The scattering length of the Gaussian shell of radius 1 in the s wave, bounded by its Born series

In the continuum in three dimensions, H = −∇² + g v(r) (ħ = 1, mass ½), with v(r) = e^(−(r − 1)²). At zero energy and ℓ = 0 the radial function R approaches 1 − a/r. How tightly do N Born terms confine a at g = 20 and g = −0.41, and what changes with ℓ = 1?

Bounds are rounded outwards (lower ones down, upper ones up), as is the limit on the eigenvalues x, but coefficients in formulas go to the nearest. Percentages, except shares of μ, come from the printed numbers.

In the Born series a = m₀g − m₁g² + m₂g³ − …, each order inserts v and the zero-energy Green function 1/max(r, s) once more. Piecewise Taylor polynomials enclose these nested integrals in 0.3 s:

m₀ = ∫ r² v dr ≈ 2.633516
m₁ ≈ 3.682449, m₂ ≈ 5.298650, m₃ ≈ 7.644501, m₄ ≈ 11.03213, m₅ ≈ 15.92151, m₆ ≈ 22.97793

These are moments of a positive measure μ on the eigenvalues x of the Birman–Schwinger kernel K = √v (−∇²)⁻¹ √v, and a = ∫ g dμ/(1 + gx). Here Tr K ≈ 1.8170, which exceeds each x, so 0 < x < 1/0.55. For g > −0.55, Jensen's inequality for dμ shows that 2.63352g/(1 + 1.39830g) is below a for repulsion and above it for attraction. For x dμ it gives a ≤ 2.63352g − 3.68245g²/(1 + 1.43889g). For (1 − 0.55x)dμ, whose mean is (m₁ − 0.55m₂)/(m₀ − 0.55m₁) ≈ 1.26312, it gives a ≥ 1.99215g/(1 + 1.26312g) + 0.641371g/(1 + 20g/11). With m₀m₂ − m₁² ≈ 0.39365, m₀m₃ − m₁m₂ ≈ 0.61991 and m₁m₃ − m₂² ≈ 0.074792, the two-point Gauss rule sharpens the first formula to (2.63352g + 0.464732g²)/(1 + 1.57477g + 0.189996g²). Decimals are shown rounded, while these formulas, the Born sums and the bounds use unrounded ones. The tables use such rules for N moments, fixing nodes at the ends of the range as needed (Radau, Lobatto), and gaps are relative to a as found by direct integration.

At g = 20 the series diverges, its radius being below m₀/m₁ ≈ 0.7152:
N | Born sum | lower | upper | gap
1 | 52.67 | 1.40 | 52.7 | 2260%
2 | −1420 | 1.81 | 13.3 | 505%
3 | 40970 | 1.86 | 3.21 | 59%
4 | −1182000 | 2.198 | 3.11 | 40%
5 | 3.412×10⁷ | 2.202 | 2.325 | 5.4%
6 | −9.849×10⁸ | 2.2682 | 2.323 | 2.4%
7 | 2.843×10¹⁰ | 2.2684 | 2.2767 | 0.36%
Direct integration (uncertified) gives 2.2745, so the upper bound has 92% of the slack at N = 4.

At g = −0.41 the sector has no bound state, since 0.41 < 0.55:
N | Born sum | lower | upper | gap
1 | −1.080 | −4.25 | −1.07 | 123%
2 | −1.699 | −3.52 | −2.530 | 38%
3 | −2.064 | −2.73 | −2.5893 | 5.4%
4 | −2.280 | −2.6026 | −2.592970 | 0.37%
5 | −2.408 | −2.59314 | −2.59301231 | 0.0049%
Direct integration (uncertified) gives −2.59301314, so the four-term sum misses by 12% and the Gauss rule by 0.0017%.

With ℓ = 1, R approaches r − a/r²:
m₀ = ∫ r⁴ v dr/3 ≈ 2.800261
m₁ ≈ 0.7717384, m₂ ≈ 0.2529749, m₃ ≈ 0.08578501
Now Tr K ≈ 0.60566 and Tr K² ≈ 0.13027, so 0 < x < 1/2.7. For g > −2.7, 1.07632g/(1 + 0.123793g) + 1.72394g/(1 + 10g/27) ≤ a ≤ 2.80026g − 0.771738g²/(1 + 0.327799g). At g = 20 that is 10.2 ≤ a ≤ 15.2, around the integrated 12.01, a gap of 42% instead of 59%. The Gauss rule (2.80026g + 0.344982g²)/(1 + 0.398792g + 0.0195653g²) gives a ≥ 11.54. Numerically, the largest x is 1/2.916 instead of 1/0.6929, and its share of μ 76% instead of 97%.